(A + E)⊗e pseudo-Jahn–Teller model with anharmonicity: seventh level of a sector

A level |s⟩ (σz = −1) and two degenerate levels |i⟩ (σz = +1) are mixed by two degenerate vibrations aᵢ. Their number of quanta, N = Σaᵢ†aᵢ, has no cut-off, and in units of one quantum
H = N + σz + 0.5N(N − 1) + 0.4Σᵢ(|s⟩⟨i| + |i⟩⟨s|)(aᵢ + aᵢ†).
Enclose the seventh-lowest eigenvalue E among the states that H connects to |s⟩ with no quanta.

Bounds are rounded outwards (lower ones down, upper ones up). Gaps and percentage errors come from the printed numbers.

Rotations and reflections leave one state for each N: (Σaᵢ†²)ʲ on the starting state for N = 2j, and Σaᵢ†|i⟩⟨s| on that for N = 2j+1. Raising an |s⟩ state gives Σaᵢaᵢ† = N + 2 as the squared norm, and lowering it gives N. In this chain d(n) = ⟨n|H|n⟩ and β(n) = ⟨n−1|H|n⟩², counting sites from 0.
d(2j) = 2j − 1 + 0.5(2j)(2j−1) = 2j² + j − 1, β(2j) = 0.16(2j).
d(2j+1) = (2j+1) + 1 + 0.5(2j+1)(2j) = 2j² + 3j + 2, β(2j+1) = 0.16(2j+2).
Thus d = −1, 2, 2, 7, 9, 16, 20, 29, … and β = 0, 0.32, 0.32, 0.64, 0.64, 0.96, 0.96, 1.28, ….

For any weight q > 0, a link can lower the energy by at most qψ(n)² + (β/q)ψ(n−1)², by a completed square. So H ≥ diag R, with R(n) = d(n) − q(n) − β(n+1)/q(n+1) and q(0) = 0. For the tail, q(2j) = 2j and q(2j+1) = 2j+2 give
R(2j) = 2j² + j − 1 − 2j − 0.16 = 2j² − j − 1.16,
R(2j+1) = 2j² + 3j + 2 − (2j+2) − 0.16 = 2j² + j − 0.16.
Beyond site 9, R(n) ≥ R(10) = 43.84 ≥ x = 20.093, so there the pivots of H − x, eliminated inwards by p(n) = d(n) − x − β(n+1)/p(n+1), are at least q(n). From q(10) = 10, rounding down:
p(9): 25.907 − 1.6/10 → 25.747
p(8): 14.907 − 1.6/25.747 → 14.844
p(7): 8.907 − 1.28/14.844 → 8.82
p(6): −0.093 − 1.28/8.82 → −0.239
p(5): −4.093 + 0.96/0.239 → −0.077
p(4): −11.093 + 0.96/0.077 → 1.374
p(3): −13.093 − 0.64/1.374 → −13.559
p(2): −18.093 + 0.64/13.559 → −18.046
p(1): −18.093 + 0.32/18.046 → −18.076
p(0): −21.093 + 0.32/18.076 → −21.076
With six negative pivots, Sylvester's law of inertia allows at most six levels below x, so E ≥ 20.093.

Cutting the chain after site 9 can only raise each level (Ritz). At x = 20.095, rounding up:
p(9): 25.905 → 25.905
p(8): 14.905 − 1.6/25.905 → 14.844
p(7): 8.905 − 1.28/14.844 → 8.819
p(6): −0.095 − 1.28/8.819 → −0.24
p(5): −4.095 + 0.96/0.24 → −0.095
p(4): −11.095 + 0.96/0.095 → −0.989
p(3): −13.095 + 0.64/0.989 → −12.447
p(2): −18.095 + 0.64/12.447 → −18.043
p(1): −18.095 + 0.32/18.043 → −18.077
p(0): −21.095 + 0.32/18.077 → −21.077
Seven are negative, so E < 20.095.

Likewise, with more digits and enough sites to converge, for levels 1 to 8:
level | uncoupled | lower | upper
1 | −1 | −1.1067 | −1.1066
2 | 2 | 1.4283 | 1.4284
3 | 2 | 2.5495 | 2.5496
4 | 7 | 6.8252 | 6.8253
5 | 9 | 9.1659 | 9.1660
6 | 16 | 15.9006 | 15.9007
7 | 20 | 20.0944 | 20.0945
8 | 29 | 28.9303 | 28.9304
Levels 2 and 3 stay at least 1.12 apart.

Levels 6 to 8 have the mean spacing D ≈ 6.51. Each row is a separate certificate, whose pivots keep more digits than the worked ones.
last site kept | lower (pivots) | upper (chain cut there) | gap/D | time
6 | 20.08 | 20.24 | 0.025 | 6 ms
7 | 20.0932 | 20.0958 | 4.0e-4 | 5 ms
8 | 20.094406 | 20.094421 | 2.3e-6 | 4 ms
9 | 20.094415365 | 20.094415400 | 5.4e-9 | 6 ms

The uncertified eigenvector's largest weights are 92.9% on site 6 and 5.6% on site 5, with ⟨N⟩ ≈ 5.96 and ⟨σz⟩ ≈ −0.858. Second-order perturbation theory about site 6 gives 20 + 0.96/4 − 1.28/9 ≈ 20.0978, which is too high by 0.052% of D.